Where Temple's bound loses for ¹A₁, ³B₂ and ¹B₂ in He₂H³⁺ (equilateral triangle, R = 1.25 bohr)

Two electrons move in the continuum around fixed nuclei: He(1), He(2) and H form an equilateral triangle of side R, where R = 1.25. In atomic units Ĥ = h₁ + h₂ + 1/r₁₂, with h = −∇²/2 − 2/r_He(1) − 2/r_He(2) − 1/r_H. Energies omit the nuclear repulsion, 2·2/1.25 + 4/1.25 = 6.4. The point group is C2v, with He(1) at (0, 0.63, −0.22), He(2) at (0, −0.63, −0.22) and H at (0, 0, 0.87). In each of the sectors ¹A₁ (totally symmetric), ³B₂ (transforming like y) and ¹B₂, the levels are E₀ ≤ E₁ ≤ …, with each multiplet counted once. How is a trial function's residual spread over kinetic energy, and what does weighting it gain?

Bounds are rounded outwards (lower ones and ρ down, upper ones up), and gaps and percentages come from the printed numbers. Gaps, w and w·m are rounded up, and shares of ‖r‖² down.

Certified lower bounds on the levels of h include −4.866 (1a₁), −3.512 (1b₂), −2.697 (2a₁), −1.495 (2b₂) and −1.368 (3b₂). Their sums bound the levels of Ĥ, as the repulsion is positive. Bazley's projection, 1/r₁₂ ≥ (Q r₁₂ Q)⁻¹ with Q spanned by the pairs of 38 orbitals, restores part of it:

sector | some low configurations without repulsion | Bazley's E₀ ≥ | Bazley's E₁ ≥
¹A₁ | (1a₁)² −9.732, 1a₁ 2a₁ −7.563, (1b₂)² −7.024 | −8.691 | −6.768
³B₂ | 1a₁ 1b₂ −8.378, 1a₁ 2b₂ −6.361, 1a₁ 3b₂ −6.234 | −7.662 | −5.905
¹B₂ | 1a₁ 1b₂ −8.378, 1a₁ 2b₂ −6.361, 1a₁ 3b₂ −6.234 | −7.220 | −5.891

For a normalized ψ of K symmetrized correlated Gaussians, λ = ⟨Ĥ⟩ is an upper bound and r = (Ĥ − λ)ψ is the residual. If λ < ρ ≤ E₁, then (Ĥ − E₀)(Ĥ − ρ) ≥ 0, which gives Temple's E₀ ≥ λ − ‖r‖²/(ρ − λ). Even with half its kinetic energy, h is certified to stay above −6.9. So with T the electrons' kinetic energy and any s > 0, Ĥ + c ≥ (T + s)/2 for c = 13.8 + s/2. Dividing the product by Ĥ + c discounts the residual's short wavelengths, and gives the weighted bound E₀ ≥ λ − μ(ρ + c)/(ρ − λ) for a certified μ ≥ 2⟨r|(T + s)⁻¹|r⟩. Both norms are rounded up far enough to cover the rounding of λ.

Both norms come from m(t) = ⟨r|exp(−tT)|r⟩, in which kinetic energies above about 1/t are damped: ‖r‖² = m(0), and μ must be at least 2∫exp(−st)m(t)dt over t > 0. That integrand is convex, so trapezoids overestimate it, and any μ ≥ Σ w·m will do. The weight w is exp(−st) times the lengths of the intervals beside t, with 2/s for the unbounded one. Each sector's first table has m for several bases, and that sum for the largest, all rounded up. Its second compares some smaller bases' gaps with their error, estimated by the height δ of their λ above the best one.

¹A₁ has ρ = −6.768, s = 2 and c = 14.8:

t | m, K = 16 | m, K = 64 | m, K = 256 | w | w·m
0 | 1.91 | 0.401 | 0.0724 | 1.00×10⁻⁶ | 7.24×10⁻⁸
1×10⁻⁶ | not computed | not computed | 0.00477 | 5.00×10⁻⁶ | 2.39×10⁻⁸
5×10⁻⁶ | not computed | not computed | 0.00138 | 1.90×10⁻⁵ | 2.63×10⁻⁸
2×10⁻⁵ | not computed | 0.0521 | 0.000574 | 9.50×10⁻⁵ | 5.46×10⁻⁸
0.0001 | not computed | 0.0188 | 0.000202 | 0.000480 | 9.70×10⁻⁸
0.0005 | 0.315 | 0.00572 | 7.58×10⁻⁵ | 0.00190 | 1.45×10⁻⁷
0.002 | 0.154 | 0.00228 | 3.24×10⁻⁵ | 0.00947 | 3.07×10⁻⁷
0.01 | 0.0411 | 0.000680 | 1.03×10⁻⁵ | 0.0471 | 4.86×10⁻⁷
0.05 | 0.00789 | 0.000148 | 1.93×10⁻⁶ | 0.172 | 3.32×10⁻⁷
0.2 | 0.00129 | 2.01×10⁻⁵ | 2.27×10⁻⁷ | 0.637 | 1.45×10⁻⁷
1 | 9.89×10⁻⁵ | 1.48×10⁻⁶ | 1.08×10⁻⁸ | 0.244 | 2.64×10⁻⁹

The sum is at most 1.70×10⁻⁶. With μ = 1.70×10⁻⁶ and λ = −8.63789256 the gap is 1.70×10⁻⁶·8.032/1.86989256 ≤ 0.00000731, against Temple's 0.0724/1.86989256 ≤ 0.0388. So E₀ ∈ [−8.63789987, −8.63789256].

K | λ | δ | ‖r‖² | μ | Temple gap/δ | weighted gap/δ
4 | −8.585 | 0.0529 | 5.94 | 0.112 | 62 | 9.4
8 | −8.624 | 0.0139 | 3.91 | 0.0317 | 152 | 9.9
16 | −8.6352 | 0.00269 | 1.91 | 0.00718 | 380 | 11
32 | −8.63747 | 0.000423 | 0.927 | 0.00114 | 1172 | 12
64 | −8.637848 | 4.46×10⁻⁵ | 0.401 | 0.000126 | 4808 | 12

³B₂ has ρ = −5.905, s = 2 and c = 14.8:

t | m, K = 16 | m, K = 64 | m, K = 256 | w | w·m
0 | 2.14 | 0.388 | 0.0725 | 1.00×10⁻⁶ | 7.25×10⁻⁸
1×10⁻⁶ | not computed | not computed | 0.00452 | 5.00×10⁻⁶ | 2.26×10⁻⁸
5×10⁻⁶ | not computed | not computed | 0.00131 | 1.90×10⁻⁵ | 2.49×10⁻⁸
2×10⁻⁵ | not computed | 0.0518 | 0.000492 | 9.50×10⁻⁵ | 4.68×10⁻⁸
0.0001 | 0.694 | 0.0211 | 0.000191 | 0.000480 | 9.17×10⁻⁸
0.0005 | 0.251 | 0.00496 | 8.04×10⁻⁵ | 0.00190 | 1.53×10⁻⁷
0.002 | 0.114 | 0.00176 | 3.69×10⁻⁵ | 0.00947 | 3.50×10⁻⁷
0.01 | 0.0342 | 0.000541 | 1.17×10⁻⁵ | 0.0471 | 5.52×10⁻⁷
0.05 | 0.00731 | 0.000101 | 2.27×10⁻⁶ | 0.172 | 3.91×10⁻⁷
0.2 | 0.00110 | 1.27×10⁻⁵ | 2.70×10⁻⁷ | 0.637 | 1.72×10⁻⁷
1 | 7.88×10⁻⁵ | 5.66×10⁻⁷ | 1.33×10⁻⁸ | 0.244 | 3.25×10⁻⁹

The sum is at most 1.88×10⁻⁶. With μ = 1.88×10⁻⁶ and λ = −7.64718833 the gap is 1.88×10⁻⁶·8.895/1.74218833 ≤ 0.00000960, against Temple's 0.0725/1.74218833 ≤ 0.0417. So E₀ ∈ [−7.64719793, −7.64718833].

K | λ | δ | ‖r‖² | μ | Temple gap/δ | weighted gap/δ
4 | −7.597 | 0.0502 | 6.67 | 0.0991 | 79 | 10
8 | −7.636 | 0.0112 | 3.64 | 0.0245 | 188 | 11
16 | −7.6447 | 0.00249 | 2.14 | 0.00569 | 494 | 12
32 | −7.64689 | 0.000298 | 1.13 | 0.000780 | 2177 | 13
64 | −7.647152 | 3.63×10⁻⁵ | 0.388 | 9.99×10⁻⁵ | 6135 | 14

¹B₂ has ρ = −5.891, s = 5 and c = 16.3:

t | m, K = 16 | m, K = 64 | m, K = 256 | w | w·m
0 | 2.62 | 0.480 | 0.0706 | 5.00×10⁻⁶ | 3.53×10⁻⁷
5×10⁻⁶ | not computed | not computed | 0.00240 | 2.00×10⁻⁵ | 4.80×10⁻⁸
2×10⁻⁵ | not computed | 0.0938 | 0.000997 | 9.50×10⁻⁵ | 9.48×10⁻⁸
0.0001 | not computed | 0.0379 | 0.000375 | 0.000480 | 1.80×10⁻⁷
0.0005 | 0.595 | 0.0119 | 0.000143 | 0.00190 | 2.72×10⁻⁷
0.002 | 0.253 | 0.00402 | 6.73×10⁻⁵ | 0.00941 | 6.34×10⁻⁷
0.01 | 0.0681 | 0.00106 | 2.30×10⁻⁵ | 0.0457 | 1.06×10⁻⁶
0.05 | 0.0122 | 0.000221 | 4.24×10⁻⁶ | 0.148 | 6.28×10⁻⁷
0.2 | 0.00185 | 3.10×10⁻⁵ | 4.77×10⁻⁷ | 0.203 | 9.69×10⁻⁸

The sum is at most 3.37×10⁻⁶. With μ = 3.37×10⁻⁶ and λ = −7.1328650 the gap is 3.37×10⁻⁶·10.409/1.2418650 ≤ 0.0000283, against Temple's 0.0706/1.2418650 ≤ 0.0569. So E₀ ∈ [−7.1328933, −7.1328650].

K | λ | δ | ‖r‖² | μ | Temple gap/δ | weighted gap/δ
1 | −6.693 | 0.440 | 10.1 | 0.576 | 29 | 17
2 | −6.987 | 0.146 | 8.76 | 0.222 | 55 | 14
4 | −7.070 | 0.0629 | 6.35 | 0.101 | 86 | 14
8 | −7.111 | 0.0219 | 4.44 | 0.0406 | 166 | 16
16 | −7.1281 | 0.00477 | 2.62 | 0.0102 | 444 | 18

At most 2.72 m(t) of ‖r‖² can lie at kinetic energies T < 1/t, so the rest lies higher. That share is shown for the largest basis, using a lower bound on its ‖r‖². The table also gives the factors by which the error and the two norms fall as K grows, and the enclosure's width relative to the ionization energy (the ion's ground energy, from a separate trial function, less this level's upper bound: −4.864 + 8.637 = 3.773 for ¹A₁, −4.864 + 7.647 = 2.783 for ³B₂, −4.864 + 7.132 = 2.268 for ¹B₂).

sector | share of ‖r‖² | K | δ falls by | μ by | ‖r‖² by | width | seconds for the largest basis
¹A₁ | 1 − 2.72·0.00477/0.0721 ≥ 82% at T > 1000000 | 16 → 64 | 60 | 57 | 4.8 | 0.00019% | 62
³B₂ | 1 − 2.72·0.00452/0.0723 ≥ 82% at T > 1000000 | 16 → 64 | 69 | 57 | 5.5 | 0.00034% | 64
¹B₂ | 1 − 2.72·0.00240/0.0704 ≥ 90% at T > 200000 | 4 → 16 | 13 | 9.9 | 2.4 | 0.0012% | 62